A one-dimensional cluster A₂BC with contact forces

The real line holds two bosons A of mass 9, one particle B of mass 2 and one particle C of mass 2. H = Σpᵢ²/2mᵢ + Σgᵢⱼδ(xᵢ − xⱼ) over six pairs (ħ = 1), where g(AA) = −3, g(AB) = −2, g(AC) = −1 and g(BC) = −3. Is A₂BC stable, and where is the bottom E of its spectrum?

Decimal bounds, including those on the margin of stability, are rounded outwards (lower ones down, upper ones up). Percentages come from the printed bounds.

A pair of reduced mass μ has the cusp exp(−κ|x|), with κ = −μg: κ(AA) = 3 × 9/2 = 27/2, κ(AB) = 2 × 18/11 = 36/11, κ(AC) = 1 × 18/11 = 18/11 and κ(BC) = 3 × 1 = 3. So A₂ is bound at −½ × 27/2 × 3 = −81/4, AB is bound at −½ × 36/11 × 2 = −36/11, AC is bound at −½ × 18/11 × 1 = −9/11 and BC is bound at −½ × 3 × 3 = −9/2.

Hall–Post: the internal kinetic energy is the sum of the pairs' relative ones with weights (mᵢ + mⱼ)/22, and each weight divides that pair's energy. That gives E ≥ −(81/4)/(9/11) − 2 × (36/11)/(1/2) − 2 × (9/11)/(1/2) − (9/2)/(2/11) = −1449/22 ≥ −65.8637.

Barta: E is at least the least Hψ/ψ of any positive ψ. The product ψ of the six cusps cancels every δ, and decays in each gap at the rate a = Σκ of the pairs spanning it. With vᵢ = −∂ᵢ ln ψ/mᵢ, the six orderings up to reflection have
ordering | a | v | Hψ/ψ = −Σ½mv² | probability
AABC | 405/22, 108/11, 69/11 | −45/22, 21/22, 39/22, 69/22 | −18225/968 − 3969/968 − 1521/484 − 4761/484 = −17379/484 | 0.2892
AACB | 405/22, 108/11, 105/11 | −45/22, 21/22, 3/22, 105/22 | −18225/968 − 3969/968 − 9/484 − 11025/484 = −22131/484 | 0.1900
ABAC | 405/22, 471/22, 69/11 | −45/22, −3/2, 37/22, 69/22 | −18225/968 − 9/4 − 12321/968 − 4761/484 = −21123/484 | 0.1326
ABCA | 405/22, 471/22, 405/22 | −45/22, −3/2, 3/2, 45/22 | −18225/968 − 9/4 − 9/4 − 18225/968 = −20403/484 | 0.0452
ACAB | 405/22, 471/22, 105/11 | −45/22, −3/2, 29/22, 105/22 | −18225/968 − 9/4 − 7569/968 − 11025/484 = −25011/484 | 0.0872
BAAC | 105/11, 471/22, 69/11 | −105/22, −29/22, 37/22, 69/22 | −11025/484 − 7569/968 − 12321/968 − 4761/484 = −25731/484 | 0.2558
The least value, in BAAC, proves E ≥ −25731/484 ≥ −53.1633. The probabilities go as 1/Πa, and averaging with their unrounded values gives E ≤ −44.8693.

The v need not be a gradient. Squaring ∂ᵢ + mᵢvᵢ proves E ≥ −max Σ½mv² whenever the separation speeds of two neighbours, before and after their exchange, add up to at least −2g: 6 for AA, 4 for AB, 2 for AC and 6 for BC. The optimum rounds to this, with v reversed and negated in mirror images.
ordering | v | Σ½mv²
AABC | −2.19, 0.81, 2.2, 4.01 | 45.455
AACB | −2.08, 0.92, 0.49, 4.68 | 45.4201
ABAC | −2.18, −0.94, 1.67, 3.25 | 45.38195
ABCA | −2.17, −1.33, 1.67, 2.09 | 45.4043
ACAB | −1.98, −1.18, 1.25, 4.41 | 45.51355
BAAC | −4.12, −1.36, 1.64, 2.84 | 45.4664
In BAAC, for instance, BA has 2.76 + 1.24 = 4 with ABAC, AA has 2 × 3 = 6 and AC has 1.2 + 0.8 = 2 with BACA. Hence E ≥ −45.51355.

For an upper bound, let the rate in a gap depend freely on the two groups that it separates: a = 18.9 for A–ABC, 9 for B–A₂C, 6.6 for C–A₂B, 10.7 for A₂–BC and 21.2 for AB–AC.
ordering | probability | v | Σ½mv² | contacts Σga
AABC | 0.2601 | −2.1, 41/45, 2.05, 3.3 | 38.67 | −56.7 − 21.4 − 19.8 = −97.9
AACB | 0.1908 | −2.1, 41/45, 0.85, 4.5 | 44.55 | −56.7 − 10.7 − 27 = −94.4
ABAC | 0.1313 | −2.1, −1.15, 73/45, 3.3 | 43.90 | −37.8 − 42.4 − 6.6 = −86.8
ABCA | 0.0458 | −2.1, −1.15, 1.15, 2.1 | 42.34 | −37.8 − 63.6 − 18.9 = −120.3
ACAB | 0.0963 | −2.1, −1.15, 61/45, 4.5 | 49.69 | −18.9 − 21.2 − 18 = −58.1
BAAC | 0.2757 | −4.5, −61/45, 73/45, 3.3 | 51.25 | −18 − 63.6 − 6.6 = −88.2
The unrounded entries give E ≤ −45.1188, and sums of 3, 8 and 24 such functions, with identical particles told apart and then symmetrized, give −45.1649, −45.2493 and −45.2587 (0.62 s).

Against E ≤ −45.2587, relative gaps are 46% for Hall–Post, 17% for Barta and 0.41% for the unrounded v, whose bound is −45.4458 (10 ms). Uncertified, the optimum's multipliers (and the trial state) give probability 0.310 (0.292) to BAAC, 0.225 (0.245) to AABC and 0.192 (0.189) to AACB, the trial state's three likeliest orderings, while ⟨δ⟩ is 14.35 (14.36) for AA, 6.21 (6.14) for AB, 4.59 (4.69) for AC and 4.60 (4.49) for BC.

The same bound on the fragments gives thresholds of at least −32.0062 for C + A₂B, −99/4 for A₂ + BC, at least −23.4507 for B + A₂C, at least −11.2206 for A + ABC and −45/11 for AB + AC. So A₂BC is stable, by at least 13.2525, or about 29% of |E|.